35 particles with the Coulomb repulsion 1/r in a periodic 3D cell

35 identical classical particles lie in a periodic cell of volume 35, which is a cube. They and their images interact by v(r) = 1/r, in a uniform neutralizing background. Enclose e₀, the least value of the energy per particle e.

Bounds are rounded outwards (lower ones down, upper ones up) after allowing for numerical error, which can move even a round value. Gaps come from the printed bounds.

The edges are 3.271, 3.271, 3.271, and the wave exp(2πik·x) with indices (n₁ n₂ n₃) has k² = q/10.7, where q = n₁² + n₂² + n₃². Take Ewald's split v = s + w with s = erfc(√π r)/r, and let a hat denote the Fourier transform. Then e = b + ½ Σ s(r) + ½ Σ m ŵ(k). The first sum is over a particle's partners and images, averaged over particles, and the second over k ≠ 0, with m = |Σ exp(2πik·x)|²/1225. The constant is b = [−ŝ(0) − w(0)]/2 = −1.5. Both sums are nonnegative, so e₀ ≥ −1.5001.

A Bravais lattice fits if its reciprocal basis has integer indices with determinant ±35. The best found are:
basis | q | first three r (partners) | ½ Σ s | ½ Σ m ŵ | e, at most
(3 0 −2) (0 2 −3) (2 3 0) | 13, 13, 13 | 1.078 (6), 1.133 (2), 1.261 (6) | 0.0270 | 0.0294 | −1.4436
(3 −1 1) (0 3 −2) (2 −1 −3) | 11, 13, 14 | 1.015 (2), 1.098 (2), 1.133 (2) | 0.02853 | 0.03173 | −1.4397
(1 0 3) (3 −1 −1) (2 3 1) | 10, 11, 14 | 0.98 (2), 1.002 (2), 1.145 (4) | 0.03512 | 0.03973 | −1.4251
(1 0 3) (1 −3 −1) (3 2 0) | 10, 11, 13 | 0.962 (2), 1.028 (2), 1.082 (2) | 0.0357 | 0.0400 | −1.4243
None of 304 numerical descents beats the first.

Following Delsarte and Yudin, move a function g(x) = Σ g_k cos(2πk·x)/35 from the first sum to the second. Both stay nonnegative if g lies below s summed over images and g_k ≥ −ŵ(k), and the bound rises by [g₀ − g(0)]/2. Linear programs find g, and Taylor bounds on boxes prove the inequality. Gaps are relative to the 0.0564 between b and the upper bound. Unused waves have g_k = 0, so their ½ Σ m ŵ is dropped, which is listed for the best trial on the same scale. The relaxed (dual) optimum can give an unused wave an impossible m ≤ −0.002, and the first with k² < 5.5 is named.
q up to | waves | lower bound | gap | dropped | violated | seconds
3 | 26 | −1.4975 | 96% | 52% | m(2 0 0) = −0.79 | 0.1
6 | 80 | −1.4803 | 65% | 52% | m(2 2 0) = −0.15 | 0.5
13 | 202 | −1.4717 | 50% | 21% | m(4 1 1) = −0.021 | 0.7
26 | 586 | −1.4474 | 6.7% | 0.26% | m(3 3 3) = −0.25 | 1.5
38 | 1020 | −1.4471 | 6.2% | under 0.1% | m(5 4 1) = −0.014 | 6.4
52 | 1574 | −1.4471 | 6.2% | under 0.1% | m(5 5 2) = −0.013 | 9.1
So −1.4471 ≤ e₀ ≤ −1.4436.

Some waves of the best certificate, with m averaged over those related by symmetry (uncertified; 0 means zero within the solvers' tolerance):
indices | number | q | k | ŵ | ŵ + g_k | m, relaxed | m, trial
(1 0 0) | 6 | 1 | 0.306 | 2.54 | 2.56 | 0 | 0
(1 1 0) | 12 | 2 | 0.432 | 0.947 | 0.954 | 0 | 0
(1 1 1) | 8 | 3 | 0.530 | 0.471 | 0.466 | 0 | 0
(2 0 0) | 6 | 4 | 0.611 | 0.263 | 0.252 | 0 | 0
(2 1 0) | 24 | 5 | 0.684 | 0.157 | 0.142 | 0 | 0
(2 1 1) | 24 | 6 | 0.749 | 0.0975 | 0.0800 | 0 | 0
(2 2 0) | 12 | 8 | 0.865 | 0.0406 | 0.0253 | 0 | 0
(2 2 1) | 24 | 9 | 0.917 | 0.0269 | 0.0131 | 0 | 0
(3 0 0) | 6 | 9 | 0.917 | 0.0269 | 0.0126 | 0 | 0
(3 1 0) | 24 | 10 | 0.967 | 0.0181 | 0.00587 | 0 | 0
(3 1 1) | 24 | 11 | 1.014 | 0.0123 | 0.0022 | 0 | 0
(2 2 2) | 8 | 12 | 1.059 | 0.00837 | 0.00099 | 0 | 0
(3 2 0) | 24 | 13 | 1.102 | 0.00576 | 0 | 0.15 | 0.25
(3 2 1) | 48 | 14 | 1.144 | 0.00399 | 0 | 0.16 | 0.13
(4 0 0) | 6 | 16 | 1.223 | 0.00194 | 0 | 0.34 | 0
(3 2 2) | 24 | 17 | 1.260 | 0.00136 | 0.00052 | 0 | 0
(4 1 0) | 24 | 17 | 1.260 | 0.00136 | 0 | 0.0057 | 0
(3 3 0) | 12 | 18 | 1.297 | 0.000959 | 5.6×10⁻⁵ | 0 | 0
(4 1 1) | 24 | 18 | 1.297 | 0.000959 | 0.00028 | 0 | 0
(5 1 1) | 24 | 27 | 1.589 | 4.55×10⁻⁵ | 0.00028 | 0 | 0.25
Over all waves, and from unrounded values, the trial's ½ Σ (ŵ + g_k) m is 30% of the gap, with 24% from (5 1 1), and its pairs' s − g is the rest.

The infinite bcc crystal has e = −1.4442. That lies within the enclosure, so no frustration is proved.